Order of two Bloch levels at K in a hexagonal lattice with space group P6₃/mmc

A particle in the infinite continuum has H = −∇² + V, with

V = −0.2 C₁ + 0.3 C₂ − 0.2 C₃
C₁ = cos x + cos y + cos(x − y)
C₂ = [sin x − sin y − sin(x − y)] sin z
C₃ = [cos x + cos y + cos(x − y)] cos 2z

The coordinates are the phases bᵢ·r of the cell's reciprocal basis, so ∇² = ∂x² + ∂x∂y + ∂y² + 0.5∂z², with energies in units of ħ²b₁²/2m. Reciprocal vectors G = (h, j, l) have integer entries, and |G|² = h² + hj + j² + 0.5l².

At Bloch vectors ±k, with k = (1/3, 1/3, 0), sector A is even under (x, y, z) → (x, y, −z + π) and (−x + y, y, z), and odd under (y, x, z + π). Sector B is odd under (y, x, z + π), (x, x − y, z) and (x, y, −z + π). Bound their lowest levels, E_A and E_B, and Δ = E_B − E_A.

Bounds are rounded outwards (lower ones down, upper ones up), and each term in a sum's upper bound is rounded up. Percentages, and bounds on Δ for this V, come from the printed numbers.

Term by term V ≥ −(0.2×3 + 0.3×3 + 0.2×3) = −2.1, and subdividing the cell proves V ≥ v = −1.21.

Sector A has symmetrized waves of kinetic energy 5/6, 11/6, 7/3, …, of which eight are needed.

function | kinetic energy t | mean square
f₁ = [cos(2x/3 − y/3) + cos(x/3 − 2y/3) + cos(x/3 + y/3)] sin z | 5/6 | 3/4
f₂ = [cos(4x/3 − 2y/3) + cos(2x/3 − 4y/3) + cos(2x/3 + 2y/3)] sin z | 11/6 | 3/4
f₃ = sin(5x/3 − 4y/3) − sin(5x/3 − y/3) + sin(4x/3 − 5y/3) − sin(4x/3 + y/3) − sin(x/3 − 5y/3) + sin(x/3 + 4y/3) | 7/3 | 3
f₄ = [cos(5x/3 − 4y/3) + cos(5x/3 − y/3) + cos(4x/3 − 5y/3) + cos(4x/3 + y/3) + cos(x/3 − 5y/3) + cos(x/3 + 4y/3)] sin z | 17/6 | 3/2
f₅ = [sin(5x/3 − 4y/3) − sin(5x/3 − y/3) + sin(4x/3 − 5y/3) − sin(4x/3 + y/3) − sin(x/3 − 5y/3) + sin(x/3 + 4y/3)] cos 2z | 13/3 | 3/2
f₆ = [cos(2x/3 − y/3) + cos(x/3 − 2y/3) + cos(x/3 + y/3)] sin 3z | 29/6 | 3/4
f₇ = [cos(4x/3 − 2y/3) + cos(2x/3 − 4y/3) + cos(2x/3 + 2y/3)] sin 3z | 35/6 | 3/4
f₈ = [cos(5x/3 − 4y/3) + cos(5x/3 − y/3) + cos(4x/3 − 5y/3) + cos(4x/3 + y/3) + cos(x/3 − 5y/3) + cos(x/3 + 4y/3)] sin 3z | 41/6 | 3/2

C₁f₁ = f₁ + f₂ + (1/2) f₄
C₂f₁ = −(1/4) f₃ + (1/4) f₅
C₃f₁ = −(1/2) f₁ − (1/2) f₂ − (1/4) f₄ + (1/2) f₆ + (1/2) f₇ + (1/4) f₈
Vf₁ = −0.1 f₁ − 0.1 f₂ − 0.075 f₃ − 0.05 f₄ + 0.075 f₅ − 0.1 f₆ − 0.1 f₇ − 0.05 f₈

So f₁ has energy θ = 5/6 − 0.1 = 11/15, and squared couplings (after normalization) w₂ = 0.1² = 0.01, w₃ = 0.075²×4 = 0.0225, w₄ = 0.05²×2 = 0.005, w₅ = 0.075²×2 = 0.01125, w₆ = 0.1² = 0.01, w₇ = 0.1² = 0.01 and w₈ = 0.05²×2 = 0.005. W = V − v is nonnegative with mean 1.11 in f₁, so Cauchy–Schwarz gives W ≥ |Wf₁⟩⟨Wf₁|/⟨f₁, Wf₁⟩ (Aronszajn). This rank-one term lifts the lowest level of −∇² + v from −113/300 to at least E, for any E between that and the next level, 187/300, at which Σ w/(t + v − E) ≤ 1.11²/(E + 113/300) − 1.11. At E = 0.55 the left side is 0.01/(11/150) + 0.0225/(43/75) + 0.005/(161/150) + 0.01125/(193/75) + 0.01/(461/150) + 0.01/(611/150) + 0.005/(761/150) ≤ 0.137 + 0.040 + 0.005 + 0.005 + 0.004 + 0.003 + 0.001 = 0.195 and the right is at least 0.219, so E_A ≥ 0.55. V averages 0.1 in f₃, so f₁ + u f₃ has energy (11/15 − 0.6 u + (146/15) u²)/(1 + 4 u²), and u = 0.044 gives E_A ≤ 0.73.

Sector B starts at t = 5/6, 11/6, 17/6, …, of which seven are needed.

function | t | mean square
g₁ = [sin(2x/3 − y/3) − sin(x/3 − 2y/3) − sin(x/3 + y/3)] cos z | 5/6 | 3/4
g₂ = [sin(4x/3 − 2y/3) − sin(2x/3 − 4y/3) − sin(2x/3 + 2y/3)] cos z | 11/6 | 3/4
g₃ = [sin(5x/3 − 4y/3) + sin(5x/3 − y/3) − sin(4x/3 − 5y/3) − sin(4x/3 + y/3) − sin(x/3 − 5y/3) − sin(x/3 + 4y/3)] cos z | 17/6 | 3/2
g₄ = [cos(5x/3 − 4y/3) − cos(5x/3 − y/3) − cos(4x/3 − 5y/3) + cos(4x/3 + y/3) + cos(x/3 − 5y/3) − cos(x/3 + 4y/3)] sin 2z | 13/3 | 3/2
g₅ = [sin(2x/3 − y/3) − sin(x/3 − 2y/3) − sin(x/3 + y/3)] cos 3z | 29/6 | 3/4
g₆ = [sin(4x/3 − 2y/3) − sin(2x/3 − 4y/3) − sin(2x/3 + 2y/3)] cos 3z | 35/6 | 3/4
g₇ = [sin(5x/3 − 4y/3) + sin(5x/3 − y/3) − sin(4x/3 − 5y/3) − sin(4x/3 + y/3) − sin(x/3 − 5y/3) − sin(x/3 + 4y/3)] cos 3z | 41/6 | 3/2

C₁g₁ = g₁ − g₂ + (1/2) g₃
C₂g₁ = (1/4) g₄
C₃g₁ = (1/2) g₁ − (1/2) g₂ + (1/4) g₃ + (1/2) g₅ − (1/2) g₆ + (1/4) g₇
Vg₁ = −0.3 g₁ + 0.3 g₂ − 0.15 g₃ + 0.075 g₄ − 0.1 g₅ + 0.1 g₆ − 0.05 g₇

Here θ = 5/6 − 0.3 = 8/15, and w₂ = 0.3² = 0.09, w₃ = 0.15²×2 = 0.045, w₄ = 0.075²×2 = 0.01125, w₅ = 0.1² = 0.01, w₆ = 0.1² = 0.01 and w₇ = 0.05²×2 = 0.005. Now W has mean 0.91, and E = 0.29 lies between −113/300 and 187/300. The sum is 0.09/(1/3) + 0.045/(4/3) + 0.01125/(17/6) + 0.01/(10/3) + 0.01/(13/3) + 0.005/(16/3) ≤ 0.270 + 0.034 + 0.004 + 0.003 + 0.003 + 0.001 = 0.315, against 0.91²/(2/3) − 0.91 ≥ 0.332, so E_B ≥ 0.29. V averages 0 in g₂, so g₁ + u g₂ has energy (8/15 + 0.6 u + (11/6) u²)/(1 + u²), and u = −0.22 gives E_B ≤ 0.47.

So far −0.44 ≤ Δ ≤ −0.08, which already puts B lower. Now let P project on a sector's n functions of least kinetic energy, listed above or not. Ritz's upper bound ignores the rest. Schur's lower bound keeps the couplings to them, but lowers V to −1.21 among them. Aronszajn's lowers W = V + 1.21 ≥ 0 to WP(PWP)⁻¹PW, and also bounds the second level, which Temple's inequality needs.

sector | n | Ritz (upper) | Schur | Aronszajn | Temple | (upper − best lower)/splitting | time
A | 1 | 0.74 | 0.54 | 0.55 | −8.23 | 70% | 5 ms
A | 3 | 0.714 | 0.696 | 0.696 | 0.664 | 6.6% | 4 ms
A | 8 | 0.7056 | 0.7008 | 0.7009 | 0.6871 | 1.7% | 5 ms
A | 18 | 0.701795 | 0.701782 | 0.701782 | 0.701672 | 0.0048% | 5 ms
A | 41 | 0.70178382 | 0.70178327 | 0.70178327 | 0.70177610 | 0.00020% | 8 ms
B | 1 | 0.54 | 0.24 | 0.29 | 0.05 | 91% | 4 ms
B | 3 | 0.439 | 0.426 | 0.426 | 0.405 | 4.8% | 4 ms
B | 8 | 0.4303 | 0.4280 | 0.4281 | 0.4221 | 0.80% | 4 ms
B | 19 | 0.4284213 | 0.4284124 | 0.4284125 | 0.4283450 | 0.0032% | 6 ms
B | 42 | 0.42841302 | 0.42841293 | 0.42841293 | 0.42841203 | 3.3×10⁻⁵% | 8 ms

Hence −0.27337089 ≤ Δ ≤ −0.27337025, and B is lower. Among all the levels at this k (uncertified), E_A is band 5 and E_B is band 4.

First-order perturbation theory gives Δ = −0.2. Second order gives 11/15 − 0.01/1 − 0.0225/1.5 − 0.005/2 − 0.01125/3.5 − 0.01/4 − 0.01/5 − 0.005/6 ≈ 0.6973 for A, which is provably too low, by about 1.6% of |Δ|. For B it gives 8/15 − 0.09/1 − 0.045/2 − 0.01125/3.5 − 0.01/4 − 0.01/5 − 0.005/6 ≈ 0.4123, which is provably too low, by about 5.9% of |Δ|.

With λV in place of V, the two unrounded second-order sums predict Δ ≈ −0.2 λ − 0.085 λ².

λ | predicted | certified Δ
−1 | 0.115 | [0.112, 0.113]
0.25 | −0.0553 | [−0.0552, −0.0551]
0.5 | −0.121 | [−0.120, −0.119]
1 | −0.285 | [−0.274, −0.273]
2 | −0.740 | [−0.649, −0.648]
4 | −2.16 | [−1.53, −1.52]